Proving Temple's hypothesis for ¹A′, ³A′ and ³A″ in He₂H³⁺ (triangle with sides R and 3R/2 at 120°, R = 1.25 bohr)

Two electrons move in the continuum around fixed nuclei: He(1) is a distance R from He(2) and H is 3R/2 from it, at an angle of 120°, where R = 1.25. In atomic units Ĥ = h₁ + h₂ + 1/r₁₂, with h = −∇²/2 − 2/r_He(1) − 2/r_He(2) − 1/r_H. Energies omit the nuclear repulsion, 4/1.25 + 2/1.875 + 2/2.724 ≈ 5.001. The point group is Cs, with He(1) at (0.99, 0, 0), He(2) at (−0.19, −0.41, 0) and H at (−1.61, 0.82, 0). In each of the sectors ¹A′ (totally symmetric), ³A′ and ³A″ (transforming like z), the levels are E₀ ≤ E₁ ≤ …, with each multiplet counted once. How much repulsion must a bound on E₁ keep for Temple's inequality to bound E₀?

Bounds are rounded outwards (lower ones and ρ down, upper ones up). Gaps and widths come from the printed numbers, and the gaps are rounded up.

For a normalized ψ of K symmetrized correlated Gaussians, λ = ⟨Ĥ⟩ is an upper bound and r = (Ĥ − λ)ψ is the residual. If λ < ρ ≤ E₁, then (Ĥ − E₀)(Ĥ − ρ) ≥ 0, which gives Temple's E₀ ≥ λ − ‖r‖²/(ρ − λ). Even with half its kinetic energy, h is certified to stay above −6.7. So with T the electrons' kinetic energy and any s > 0, Ĥ + c ≥ (T + s)/2 for c = 13.4 + s/2. Dividing the product by Ĥ + c discounts the residual's short wavelengths, and gives the weighted bound E₀ ≥ λ − μ(ρ + c)/(ρ − λ) for a certified μ ≥ 2⟨r|(T + s)⁻¹|r⟩. Both norms are rounded up far enough to cover the rounding of λ.

The states of h below −0.617 are counted by the eigenvalues above 1 of its Birman–Schwinger kernel. Expanding that in 1950 Sturmians, with a bound on the rest, shows that eigenvalue number 30 is at most 0.974, so there are only 29: 19×a′ + 10×a″. Gaussian orbitals |i⟩ approximate those, and 6×a′ + 2×a″ more, marked °, allow for correlation. Bounds on their residuals prove h ≥ Σ eᵢ|i⟩⟨i| − 0.617(1 − P), where P projects on all 37. These are the main ones used below, with their radius about the centre of charge, their mean inverse distance from each kind of centre (which shows where they sit) and their e:

orbital | √⟨r²⟩ | ⟨1/r_He(1)⟩ | ⟨1/r_He(2)⟩ | ⟨1/r_H⟩ | e
1a′ | 0.949 | 1.42 | 1.61 | 0.47 | −4.435
2a′ | 1.21 | 1.54 | 1.35 | 0.47 | −3.234
3a′ | 1.73 | 0.55 | 0.75 | 0.95 | −2.264
1a″ | 1.67 | 0.69 | 0.74 | 0.43 | −2.040
4a′ | 2.1 | 0.60 | 0.69 | 0.59 | −1.846
5a′ | 2.4 | 0.63 | 0.49 | 0.52 | −1.551
2a″ | 2.5 | 0.50 | 0.48 | 0.46 | −1.315
7a′ | 2.9 | 0.54 | 0.51 | 0.32 | −1.287
3a″ | 2.7 | 0.43 | 0.46 | 0.37 | −1.190
9a′ | 3.3 | 0.36 | 0.42 | 0.39 | −1.113
4a″ | 3.5 | 0.37 | 0.40 | 0.29 | −1.050
7a″ | 4.8 | 0.28 | 0.28 | 0.26 | −0.743
11a″° | 2.7 | 0.97 | 0.72 | 0.38 | −0.221
24a′° | 2.9 | 1.08 | 0.79 | 0.64 | −0.111
25a′° | 2.7 | 0.74 | 1.75 | 0.45 | −0.078

Without repulsion a configuration has its bare energy, the sum of its e. A state with an electron outside P is only known to lie above −4.435 − 0.617 = −5.052, a ceiling on every bound from these orbitals. Bazley's projection restores part of the repulsion: by Cauchy–Schwarz, 1/r₁₂ is at least the operator that is (Q r₁₂ Q)⁻¹ on a set Q of configurations and 0 elsewhere, so that replacement lowers every level. A bound is set either by an eigenvalue of the matrix inside Q or by something left outside. Q starts from the lowest two configurations. Each later step adds the lowest one outside if that holds the bound down, and otherwise the one that gains most at that step. The first few give a certificate: with their bare energies D on a diagonal and a rounded matrix M ≥ Q r₁₂ Q, completing squares in D + M⁻¹ − x leaves as many negative ones as there are eigenvalues below x. That is done with the exact M⁻¹ and shown rounded, without terms under 0.0005, and rounding M and x can leave it a little below the table's row for the same configurations. The conclusions use each table's last row, and not these short certificates. Each table also shows how far below λ the two bounds on E₀ fall with that ρ, rounded up.

¹A′ has 25·26/2 (a′⊗a′) + 12·13/2 (a″⊗a″) = 403 configurations. With K = 256 (26 s), λ = −7.7909340, ‖r‖² = 0.101, s = 2, c = 14.4 and μ = 6.41×10⁻⁶.

added to Q | its bare energy | ρ set by | ρ | ρ − λ | Temple gap | weighted gap
nothing |  | 1a′ 2a′ | −7.669 | 0.1219340 | 0.829 | 0.0003539
(1a′)² | −4.435 − 4.435 = −8.870 | 1a′ 2a′ | −7.669 | 0.1219340 | 0.829 | 0.0003539
1a′ 2a′ | −4.435 − 3.234 = −7.669 | 1a′ 3a′ | −6.699 | 1.0919340 | 0.0925 | 0.0000453
1a′ 3a′ | −4.435 − 2.264 = −6.699 | Q's matrix | −6.685 | 1.1059340 | 0.0914 | 0.0000448
1a′ 7a′ | −4.435 − 1.287 = −5.722 | Q's matrix | −6.672 | 1.1189340 | 0.0903 | 0.0000443
1a′ 24a′° | −4.435 − 0.111 = −4.546 | Q's matrix | −6.665 | 1.1259340 | 0.0898 | 0.0000441
1a′ 25a′° | −4.435 − 0.078 = −4.513 | Q's matrix | −6.659 | 1.1319340 | 0.0893 | 0.0000439
all 403 |  | Q's matrix | −6.561 | 1.2299340 | 0.0822 | 0.0000409

Dropping the repulsion already gives ρ > λ. For the first three, with x = −6.686:

rows of M | rows of M⁻¹, to four decimals | diagonal of D + M⁻¹ − x
1.121  −0.020  −0.137 | 0.9007  0.0258  0.0666 | −1.2833
−0.020  1.017  −0.123 | 0.0258  0.9918  0.0661 | 0.0088
−0.137  −0.123  1.899 | 0.0666  0.0661  0.5357 | 0.5227

The quadratic form is about −1.283(v₁ − 0.020v₂ − 0.052v₃)² + 0.526(v₃ + 0.128v₂)² + 0.0007v₂². Outside Q nothing is below (2a′)² at −6.468, so E₁ ≥ −6.686, against the table's −6.685.

³A′ has 25·24/2 (a′⊗a′) + 12·11/2 (a″⊗a″) = 366 configurations. With K = 256 (26 s), λ = −6.9649862, ‖r‖² = 0.123, s = 2, c = 14.4 and μ = 9.31×10⁻⁶.

added to Q | its bare energy | ρ set by | ρ | ρ − λ | Temple gap | weighted gap
nothing |  | 1a′ 3a′ | −6.699 | 0.2659862 | 0.463 | 0.0002696
1a′ 2a′ | −4.435 − 3.234 = −7.669 | 1a′ 3a′ | −6.699 | 0.2659862 | 0.463 | 0.0002696
1a′ 3a′ | −4.435 − 2.264 = −6.699 | 1a′ 4a′ | −6.281 | 0.6839862 | 0.180 | 0.0001106
1a′ 4a′ | −4.435 − 1.846 = −6.281 | Q's matrix | −6.208 | 0.7569862 | 0.163 | 0.0001008
1a′ 9a′ | −4.435 − 1.113 = −5.548 | Q's matrix | −6.201 | 0.7639862 | 0.161 | 0.0001000
3a′ 4a′ | −2.264 − 1.846 = −4.110 | Q's matrix | −6.196 | 0.7689862 | 0.160 | 0.0000994
1a′ 25a′° | −4.435 − 0.078 = −4.513 | Q's matrix | −6.194 | 0.7709862 | 0.160 | 0.0000991
all 366 |  | Q's matrix | −6.169 | 0.7959862 | 0.155 | 0.0000963

Dropping the repulsion already gives ρ > λ. For the first three, with x = −6.209:

rows of M | rows of M⁻¹, to four decimals | diagonal of D + M⁻¹ − x
1.591  −0.091  0.095 | 0.6315  0.0252  −0.0255 | −0.8285
−0.091  2.040  −0.237 | 0.0252  0.4976  0.0545 | 0.0076
0.095  −0.237  2.121 | −0.0255  0.0545  0.4787 | 0.4067

The quadratic form is about −0.829(v₁ − 0.030v₂ + 0.031v₃)² + 0.407(v₃ + 0.132v₂)² + 0.0013v₂². Outside Q nothing is below 1a′ 5a′ at −5.986, so E₁ ≥ −6.209, against the table's −6.208.

³A″ has 25·12 (a′⊗a″) = 300 configurations. With K = 256 (36 s), λ = −5.867366, ‖r‖² = 0.133, s = 5, c = 15.9 and μ = 2.59×10⁻⁵.

added to Q | its bare energy | ρ set by | ρ | ρ − λ | Temple gap | weighted gap
nothing |  | 1a′ 2a″ | −5.750 | 0.117366 | 1.14 | 0.002240
1a′ 1a″ | −4.435 − 2.040 = −6.475 | 1a′ 2a″ | −5.750 | 0.117366 | 1.14 | 0.002240
1a′ 2a″ | −4.435 − 1.315 = −5.750 | 1a′ 3a″ | −5.625 | 0.242366 | 0.549 | 0.001099
1a′ 3a″ | −4.435 − 1.190 = −5.625 | 1a′ 4a″ | −5.485 | 0.382366 | 0.348 | 0.000706
1a′ 4a″ | −4.435 − 1.050 = −5.485 | Q's matrix | −5.350 | 0.517366 | 0.258 | 0.000529
1a′ 7a″ | −4.435 − 0.743 = −5.178 | Q's matrix | −5.344 | 0.523366 | 0.255 | 0.000523
1a′ 11a″° | −4.435 − 0.221 = −4.656 | Q's matrix | −5.338 | 0.529366 | 0.252 | 0.000517
all 300 |  | Q's matrix | −5.328 | 0.539366 | 0.247 | 0.000508

Dropping the repulsion already gives ρ > λ. For the first three, with x = −5.35:

rows of M | rows of M⁻¹, to four decimals | diagonal of D + M⁻¹ − x
1.830  −0.116  −0.107 | 0.5493  0.0247  0.0212 | −0.5757
−0.116  2.504  0.083 | 0.0247  0.4009  −0.0114 | 0.0009
−0.107  0.083  2.675 | 0.0212  −0.0114  0.3750 | 0.1000

The quadratic form is about −0.576(v₁ − 0.043v₂ − 0.037v₃)² + 0.101(v₃ − 0.105v₂)² + 0.0008v₂². Outside Q nothing is below 1a′ 4a″ at −5.485, so E₁ ≥ −5.485.

Below, E₀ is enclosed by λ and the smallest gap. Separate Ritz calculations bound E₁ from above. The width of E₀'s enclosure is given relative to the ionization energy (the ion's ground energy, from a separate trial function, less this level's upper bound: −4.431 + 7.790 = 3.359 for ¹A′, −4.431 + 6.964 = 2.533 for ³A′, −4.431 + 5.867 = 1.436 for ³A″).

sector | leading configurations of E₀ → E₁ (uncertified) | E₀ | width | E₁ | E₁ − E₀
¹A′ | (1a′)² (96%) → 1a′ 2a′ (88%) | [−7.7909749, −7.7909340] | 0.0012% | [−6.561, −6.472] | [1.229, 1.319]
³A′ | 1a′ 2a′ (99%) → 1a′ 3a′ (95%) | [−6.9650825, −6.9649862] | 0.0038% | [−6.169, −6.153] | [0.795, 0.813]
³A″ | 1a′ 1a″ (97%) → 1a′ 2a″ (92%) | [−5.867874, −5.867366] | 0.035% | [−5.328, −5.309] | [0.539, 0.559]

The second Ritz value of ψ's Gaussians, −6.137 in ³A′ and −5.302 in ³A″, is above E₁ and would be a false ρ. The lowest triplet is ³A′, as the same methods give ³A″ ≥ −5.867874.